Which importance score picks the best cubic operators

Example 1: AsH⁻ at 3.00 Å (doublet), in 6-31G*

AsH⁻, with its nuclei 3.00 Å apart along z. We keep 7 electrons in 20 localized ROHF/6-31G* orbitals of the doublet, and freeze 28 core electrons. Filled in Hartree–Fock: 1 = s(As), 2 = px(As), 3 = σ(As–H). Half filled: 4 = py(As). Empty: 5 = σ*(As–H). Outer (empty, and beyond the valence shells): 6–19 = s, px, py, pz, dxy, dyz, dz², dxz, dx²−y², dxy′, dyz′, dz²′, dxz′, dx²−y²′ on As; 20 = s on H.

H is the Hamiltonian in these orbitals, defined by its integrals rounded to doubles, and E₀ is its lowest doublet energy, in this finite basis and not the continuum. Energies are in millihartree, measured from the Hartree–Fock energy, rounded to −2234.32817 hartree. Hartree–Fock means the solution that our iterations reach, which need not be the lowest. Bounds are proved, rounding errors included, and other numbers are only computed. The bounds are rounded outwards, and the windows between them come from the printed numbers. A solve can stop short of its optimum, usually by under 0.1 millihartree, so two solves of the same program can differ slightly.

A lower bound L comes from a semidefinite program that writes H − L as a sum of squares, plus terms that vanish at this electron number and spin. The P, Q and G conditions supply the squares O†O in which O is a sum of terms a_p a_q (P), of terms a†_p a†_q (Q), or of terms a†_p a_q and a constant (G). The T2′ condition supplies (C + u)†(C + u) + (C + v)(C + v)†, whose three-body parts cancel. Here C is a sum of cubic terms a†_p a_q a_r, and u and v are sums of single annihilators. We take the state with S_z = S, and use the terms of T2′ that change S_z by ½. The dual program minimizes the energy over one- and two-electron density matrices that give the vanishing terms a zero mean and no allowed square a negative one. No real state need have these relaxed density matrices. A square's mean is a quadratic form in its coefficients, so each condition says that this form's matrix has no negative eigenvalue. To write it, we normal-order the terms with respect to Hartree–Fock, and count distinct products of spin-orbital operators as orthonormal.

An upper bound comes from a trial state, for which we try two or more choices of orbitals and starting point, suggested by a rough solve with T2′, and keep the most promising. Apart from the bound, we compute the state's second-order perturbation correction, from a random sample of its terms if there are too many to sum.

A selected-CI trial state of about 400,000 determinants in natural orbitals gives E₀ ≤ −145.4, and second-order perturbation theory would lower its energy by less than 0.01. P, Q and G give E₀ ≥ −184.2, so the window between the bounds is 38.8 wide.

The whole T2′ matrix has rows for 20³ = 8000 index triples pqr. It gives E₀ ≥ −148.5, a window of 3.1. We now start from no triples, and add them in batches. In each round every score below proposes the remaining triples that it ranks highest, we solve with each proposal, and we keep the one that gains most. The batches' sizes are drawn at random, first as 2% to 4% of all triples and then as 45% to 90% of those that we have, and rounded to one figure. We stop once we have 97% of the whole matrix's gain, or when the next batch, before rounding, would take us past 70% of its triples. The triples pqr and prq go together, with the larger of their scores. We work out the scores with energies in hartree, and add 10⁻⁷ d_p d_q d_r to break ties. Here d_p is how far the trial state's occupation of p lies from Hartree–Fock's, plus 1 if p is half filled, and Γ_ps,qr = Σ_στ ⟨a†_pσ a†_sτ a_rτ a_qσ⟩ is the two-electron density matrix.
- least change: the least of d_p, d_q and d_r.
- product: d_p d_q d_r.
- occupied annihilators: how many of q and r are occupied in Hartree–Fock.
- integrals: the sum of (pq|sr)² over s ≠ r.
- relaxed Γ: the sum of Γ_ps,qr² over s in the present relaxed density matrices, for p and s different from q and r.
- discrepancy: the sum over s of the squared difference between the present relaxed Γ_ps,qr and the trial state's.
- random: a random number.

In order of the orbitals, d = 0.049, 1.008, 0.460, 1.943, 0.454, 0.011, 0.009, 0.027, 0.010, 0.011, 0.011, 0.010, 0.008, 0.011, 0.001, 0.001, 0.001, 0.001, 0.001, 0.008.

Before trying a change, we find the lowest and the fifth-lowest eigenvalue of the enlarged T2′ matrix at the present relaxed density matrices, in thousandths. A negative eigenvalue is a violation, and any above −0.05 is shown as 0. For each proposal we also give its two highest triples, and its commonest patterns. A pattern such as e†ff says that p is an empty valence orbital and q and r are filled, and h is half filled, and o is outer.

Round 1, with a batch of at most 300 triples.
score | highest triples | patterns | lowest eigenvalue | fifth
least change | (4,4,4) (2,4,4) | f†fo 11% | −59.5 | −17.0
product | (4,4,4) (2,4,4) | h†fo 11%, o†fh 11%, f†ho 10% | −56.6 | −17.3
occupied annihilators | (4,4,4) (2,4,4) | o†ff 38%, o†fh 30% | −17.3 | −8.7
integrals | (20,20,5) (20,20,3) | o†oo 24%, o†fo 19% | −59.0 | −16.5
relaxed Γ | (3,5,5) (5,3,3) | f†oo 22%, o†ff 18%, o†fh 13% | −18.0 | −6.1
discrepancy | (4,4,4) (1,4,1) | o†ff 14%, f†fo 12% | −60.2 | −21.3
random | (3,16,15) (4,19,8) | o†oo 39%, o†fo 19% | 0 | 0
Gains (here and below, from the unrounded bounds), largest first: discrepancy 7.3, integrals 6.3, occupied annihilators 5.8, product 4.4, relaxed Γ 3.8, least change 2.8, random 0.00.
The best proposal makes 300 triples and gives E₀ ≥ −176.8, a window of 31.4.

Round 2, with a batch of at most 300 triples.
score | highest triples | patterns | lowest eigenvalue | fifth
least change | (2,4,4) (4,2,2) | f†fo 15%, o†fo 11% | −11.7 | −4.9
product | (2,4,4) (4,2,2) | f†fo 12%, h†fo 11%, f†ho 10% | −8.8 | −4.5
occupied annihilators | (2,4,4) (4,2,2) | o†ff 31%, o†fh 23% | −8.5 | −5.0
integrals | (20,20,5) (20,20,3) | o†oo 27%, o†fo 23%, o†eo 11% | −17.3 | −3.7
relaxed Γ | (1,5,5) (3,12,5) | f†oo 28%, o†ff 12%, o†fh 11% | −23.2 | −6.4
discrepancy | (1,5,5) (10,4,2) | f†oo 22%, o†ff 13%, f†fo 11% | −23.8 | −6.3
random | (12,13,1) (9,16,10) | o†oo 41%, o†fo 13%, f†oo 10% | −1.7 | −1.0
Gains, largest first: relaxed Γ 14.5, discrepancy 12.0, occupied annihilators 9.9, product 8.5, integrals 8.4, least change 5.5, random 1.0.
The best proposal makes 600 triples and gives E₀ ≥ −162.3, a window of 16.9.

Round 3, with a batch of at most 300 triples.
score | highest triples | patterns | lowest eigenvalue | fifth
least change | (2,4,4) (4,2,2) | o†fo 17%, f†fo 15% | −7.2 | −2.8
product | (2,4,4) (4,2,2) | f†fo 17%, h†fo 11%, f†ho 10% | −7.1 | −3.9
occupied annihilators | (2,4,4) (4,2,2) | o†ff 19%, f†fo 14%, h†fo 11% | −7.1 | −4.2
integrals | (20,20,5) (20,20,3) | o†oo 33%, o†fo 25%, o†eo 12% | −8.3 | −3.5
relaxed Γ | (10,5,4) (13,5,4) | f†oo 31%, h†oo 10% | −7.5 | −4.2
discrepancy | (13,5,4) (10,5,4) | f†fo 18%, f†oo 10% | −9.3 | −4.4
random | (1,13,12) (6,13,7) | o†oo 47%, o†fo 16%, f†oo 10% | −3.4 | −0.6
Gains, largest first: discrepancy 6.6, relaxed Γ 5.1, occupied annihilators 4.6, product 4.5, integrals 4.0, least change 3.3, random 1.6.
The best proposal makes 900 triples and gives E₀ ≥ −155.7, a window of 10.3.

Round 4, with a batch of at most 600 triples.
score | highest triples | patterns | lowest eigenvalue | fifth
least change | (2,4,3) (4,3,2) | o†fo 24%, o†oo 21% | −2.8 | −1.7
product | (2,4,3) (4,3,2) | f†fo 17%, o†ho 16%, h†fo 10% | −2.8 | −1.6
occupied annihilators | (2,4,3) (4,3,2) | o†ho 26%, f†fo 19%, h†fo 10% | −2.4 | −1.3
integrals | (20,20,5) (20,20,3) | o†oo 49%, o†fo 21%, o†ho 12% | −2.9 | −2.1
relaxed Γ | (11,2,2) (2,11,11) | f†oo 27%, o†fo 14% | −2.4 | −1.7
discrepancy | (11,2,2) (2,11,11) | f†oo 20%, o†fo 20%, f†fo 11% | −2.7 | −2.2
random | (11,7,6) (19,16,15) | o†oo 44%, o†fo 25% | −1.3 | −0.5
Gains, largest first: discrepancy 3.2, integrals 3.0, product 2.7, relaxed Γ 2.7, occupied annihilators 2.6, least change 2.3, random 1.2.
The best proposal makes 1500 triples and gives E₀ ≥ −152.5, a window of 7.1.

Round 5, with a batch of at most 800 triples.
score | highest triples | patterns | lowest eigenvalue | fifth
least change | (2,4,3) (4,3,2) | o†oo 28%, o†fo 27%, o†eo 10% | −2.0 | −1.2
product | (2,4,3) (4,3,2) | o†fo 21%, o†ho 19% | −1.7 | −1.1
occupied annihilators | (2,4,3) (4,3,2) | o†fo 40%, o†ho 22%, f†fo 12% | −1.7 | −1.3
integrals | (20,20,5) (20,20,3) | o†oo 48%, o†fo 22%, o†eo 10% | −2.2 | −1.2
relaxed Γ | (4,15,7) (1,15,7) | o†fo 22%, o†oo 17%, f†oo 14% | −2.5 | −1.0
discrepancy | (5,13,4) (10,13,4) | o†fo 28%, o†oo 17%, o†ho 11% | −2.4 | −1.5
random | (13,20,5) (3,20,11) | o†oo 47%, o†fo 20% | −1.0 | −0.5
Gains, largest first: discrepancy 2.5, integrals 2.2, least change 1.9, relaxed Γ 1.9, product 1.7, occupied annihilators 1.7, random 0.72.
The best proposal makes 2300 triples and gives E₀ ≥ −150.0, a window of 4.6.

Round 6, with a batch of at most 1000 triples.
score | highest triples | patterns | lowest eigenvalue | fifth
least change | (2,4,3) (2,8,3) | o†oo 46%, o†fo 20% | −0.8 | −0.4
product | (2,4,3) (2,6,4) | o†ho 24%, o†fo 21%, o†eo 12% | −0.8 | −0.4
occupied annihilators | (2,4,3) (18,4,4) | o†fo 54%, o†ho 27% | −0.8 | −0.3
integrals | (20,20,5) (20,20,3) | o†oo 56%, o†fo 21% | −0.4 | −0.2
relaxed Γ | (2,15,14) (4,15,14) | o†oo 30%, o†fo 24% | −0.9 | −0.3
discrepancy | (6,11,8) (11,6,5) | o†oo 26%, o†fo 24%, o†ho 11% | −0.8 | −0.4
random | (4,15,11) (14,19,15) | o†oo 57%, o†fo 17% | −0.2 | −0.1
Gains, largest first: least change 0.95, discrepancy 0.93, integrals 0.81, relaxed Γ 0.81, product 0.77, occupied annihilators 0.63, random 0.36.
The best proposal makes 3300 triples and gives E₀ ≥ −149.1, a window of 3.7.

So 41% of the triples gain 35.1 of the possible 35.7, or 98%.

Example 2: CuH₂⁺ with its Cu–H2 and Cu–H3 bonds stretched to 2.75 Å (triplet), in 6-31G*

The definitions and methods carry over from above, with every symbol now referring to this example.

CuH₂⁺, linear at the metal, with its Cu–H2 and Cu–H3 bonds stretched from 1.51 to 2.75 Å. Its nuclei are fixed at these points, in Å:
Cu 0 0 0
H2 0 0 2.75
H3 0 0 −2.75
We keep 12 electrons in 29 localized ROHF/6-31G* orbitals of the triplet, and freeze 18 core electrons. Filled in Hartree–Fock: 1 = dyz(Cu), 2 = dxy(Cu), 3 = dxz(Cu), 4 = dx²−y²(Cu), 5 = dz²(Cu). Half filled: 6 = s(H2), 7 = s(H3). Empty: 8 = s(Cu). Outer (empty, and beyond the valence shells): 9–27 = s, px, py, pz, px′, py′, pz′, dxy, dyz, dz², dxz, dx²−y², f−3, f−2, f−1, f+0, f+1, f+2, f+3 on Cu; 28 = s on H2; 29 = s on H3.

H is the Hamiltonian in these orbitals, defined by its integrals rounded to doubles, and E₀ is its lowest triplet energy, in this finite basis and not the continuum. Energies are in millihartree, measured from the Hartree–Fock energy, rounded to −1639.35286 hartree.

A selected-CI trial state of about 2 million determinants in natural orbitals gives E₀ ≤ −220.9, and second-order perturbation theory would lower its energy by 0.07. P, Q and G give E₀ ≥ −253.8, so the window between the bounds is 32.9 wide.

The whole T2′ matrix has rows for 29³ = 24389 index triples pqr. It gives E₀ ≥ −223.3, a window of 2.4. We now start from no triples, and add them in batches.
- exchange: the exchange integral (pq|qp) times d_r.
- trial Γ: the sum of Γ_ps,qr² over s in the trial state, for p and s different from q and r.
- eigenvectors: the squared coefficient of the triple in the ten lowest eigenvectors of the whole T2′ matrix at the present relaxed density matrices, each weighted by the size of its eigenvalue, and averaged over pqr and prq.

In order of the orbitals, d = 0.015, 0.015, 0.015, 0.015, 0.060, 1.003, 1.003, 0.038, 0.002, 0.002, 0.002, 0.002, 0.000, 0.000, 0.000, 0.011, 0.011, 0.010, 0.011, 0.011, 0.002, 0.002, 0.002, 0.002, 0.002, 0.002, 0.002, 0.000, 0.000.

Round 1, with a batch of at most 1000 triples.
score | highest triples | patterns | lowest eigenvalue | fifth
occupied annihilators | (7,7,7) (6,7,7) | o†fh 39%, o†ff 14%, f†ff 12% | −19.1 | −5.7
exchange | (3,7,3) (1,7,1) | o†ho 54%, f†ho 11%, o†fh 11% | −14.4 | −7.1
relaxed Γ | (2,20,16) (16,4,2) | f†oo 34%, o†ff 29% | −3.0 | −1.3
trial Γ | (2,20,16) (16,4,2) | f†oo 45%, o†ff 35% | −1.2 | −0.8
discrepancy | (5,8,5) (2,8,2) | f†fo 15%, o†ff 10% | −25.7 | −16.9
eigenvectors | (6,7,7) (7,6,6) | o†ho 18%, o†oo 10%, f†fo 10% | −27.6 | −18.6
random | (9,15,13) (28,29,3) | o†oo 37%, o†fo 17% | −6.9 | 0
Gains (here and below, from the unrounded bounds), largest first: discrepancy 8.1, occupied annihilators 7.2, eigenvectors 5.5, relaxed Γ 2.0, exchange 1.3, trial Γ 1.2, random 0.09.
The best proposal makes 1000 triples and gives E₀ ≥ −245.7, a window of 24.8.

Round 2, with a batch of at most 600 triples.
score | highest triples | patterns | lowest eigenvalue | fifth
occupied annihilators | (1,7,7) (1,7,6) | o†fh 52%, o†hh 13%, f†fh 11% | −1.6 | −1.3
exchange | (18,18,7) (18,18,6) | o†ho 63%, f†ho 10%, o†fh 10% | −3.2 | −2.3
relaxed Γ | (2,20,16) (4,20,16) | f†oo 46%, o†ff 35% | −2.3 | −1.5
trial Γ | (2,20,16) (4,20,16) | f†oo 51%, o†ff 36% | −1.1 | −1.0
discrepancy | (5,19,19) (5,17,17) | f†oo 20%, o†ff 12% | −2.9 | −2.5
eigenvectors | (8,16,2) (10,8,8) | o†oo 27%, o†eo 16%, o†ho 12% | −3.7 | −2.7
random | (27,16,13) (5,28,11) | o†oo 40%, o†fo 16% | −0.3 | −0.2
Gains, largest first: discrepancy 7.9, relaxed Γ 5.5, eigenvectors 3.4, occupied annihilators 3.1, trial Γ 2.9, exchange 1.9, random 0.18.
The best proposal makes 1600 triples and gives E₀ ≥ −237.8, a window of 16.9.

Round 3, with a batch of at most 1000 triples.
score | highest triples | patterns | lowest eigenvalue | fifth
occupied annihilators | (1,7,7) (1,7,6) | o†ff 35%, o†fh 30% | −3.0 | −1.5
exchange | (18,18,7) (18,18,6) | o†ho 62%, f†ho 12%, o†fh 12% | −1.7 | −1.3
relaxed Γ | (5,18,17) (5,19,18) | f†oo 39%, o†ff 25% | −1.9 | −1.3
trial Γ | (5,18,17) (5,19,18) | f†oo 59%, o†ff 26% | −1.3 | −0.8
discrepancy | (8,3,1) (3,16,8) | f†oo 22%, o†ff 21% | −2.6 | −1.8
eigenvectors | (7,11,7) (7,10,7) | o†oo 31%, o†ho 20%, o†eo 14% | −3.4 | −1.8
random | (2,18,10) (28,23,7) | o†oo 38%, o†fo 17%, o†ho 11% | −0.6 | −0.3
Gains, largest first: occupied annihilators 5.8, relaxed Γ 4.5, discrepancy 4.0, trial Γ 3.5, eigenvectors 2.6, exchange 1.3, random 0.51.
The best proposal makes 2600 triples and gives E₀ ≥ −232.0, a window of 11.1.

Round 4, with a batch of at most 1000 triples.
score | highest triples | patterns | lowest eigenvalue | fifth
occupied annihilators | (6,17,5) (5,19,7) | o†ho 30%, f†ho 28%, h†fo 28% | −0.8 | −0.5
exchange | (18,18,7) (18,18,6) | o†ho 79%, f†ho 14% | −1.2 | −0.6
relaxed Γ | (5,18,17) (5,19,18) | f†oo 60%, h†oo 13% | −0.6 | −0.2
trial Γ | (5,18,17) (5,19,18) | f†oo 71%, h†oo 10% | −0.3 | −0.1
discrepancy | (19,8,5) (17,8,5) | f†oo 29%, o†fo 13%, h†oo 11% | −1.1 | −0.7
eigenvectors | (12,12,6) (18,18,6) | o†oo 29%, o†fo 26%, o†ho 21% | −1.6 | −1.2
random | (9,20,11) (19,26,9) | o†oo 43%, o†fo 19%, f†oo 10% | −0.3 | −0.2
Gains, largest first: eigenvectors 2.9, discrepancy 1.5, exchange 1.0, relaxed Γ 0.90, occupied annihilators 0.68, trial Γ 0.49, random 0.42.
The best proposal makes 3599 triples and gives E₀ ≥ −229.1, a window of 8.2.

Round 5, with a batch of at most 2000 triples.
score | highest triples | patterns | lowest eigenvalue | fifth
occupied annihilators | (6,17,5) (5,19,7) | o†ho 48%, f†ho 17%, h†fo 16% | −0.3 | −0.3
exchange | (28,28,7) (29,29,7) | o†ho 59%, f†ho 15%, o†fo 10% | −0.5 | −0.4
relaxed Γ | (5,18,17) (5,19,18) | f†oo 43%, o†fo 15%, h†oo 11% | −0.4 | −0.2
trial Γ | (5,18,17) (5,19,18) | f†oo 47%, o†fo 15%, h†oo 12% | −0.4 | −0.2
discrepancy | (11,11,2) (10,10,2) | f†oo 28%, o†fo 20%, h†oo 11% | −0.5 | −0.4
eigenvectors | (16,16,2) (18,18,5) | o†fo 46%, o†oo 26%, o†ho 15% | −0.9 | −0.7
random | (10,27,25) (25,26,23) | o†oo 44%, o†fo 20%, f†oo 11% | −0.1 | −0.1
Gains, largest first: eigenvectors 2.3, discrepancy 1.6, exchange 1.4, relaxed Γ 1.2, trial Γ 0.91, occupied annihilators 0.70, random 0.63.
The best proposal makes 5598 triples and gives E₀ ≥ −226.8, a window of 5.9.

Round 6, with a batch of at most 4000 triples.
score | highest triples | patterns | lowest eigenvalue | fifth
occupied annihilators | (6,17,5) (5,19,7) | o†fo 30%, o†ho 29%, f†fo 17% | −0.4 | −0.3
exchange | (28,28,7) (29,29,7) | o†ho 26%, o†fo 20%, o†oo 16% | −0.3 | −0.3
relaxed Γ | (5,18,17) (5,19,18) | f†oo 28%, o†fo 15%, h†oo 13% | −0.3 | −0.2
trial Γ | (5,18,17) (5,19,18) | f†oo 29%, o†oo 18%, o†fo 16% | −0.3 | −0.2
discrepancy | (5,19,18) (5,18,17) | f†oo 22%, o†fo 20%, h†oo 11% | −0.4 | −0.3
eigenvectors | (14,11,8) (14,14,8) | o†oo 38%, o†fo 32%, o†ho 12% | −0.5 | −0.4
random | (1,16,7) (7,17,17) | o†oo 44%, o†fo 17%, f†oo 10% | −0.2 | −0.1
Gains, largest first: exchange 2.3, eigenvectors 2.2, occupied annihilators 2.0, discrepancy 2.0, relaxed Γ 1.6, trial Γ 1.5, random 0.88.
The best proposal makes 9598 triples and gives E₀ ≥ −224.5, a window of 3.6.

So 39% of the triples gain 29.3 of the possible 30.5, or 96%.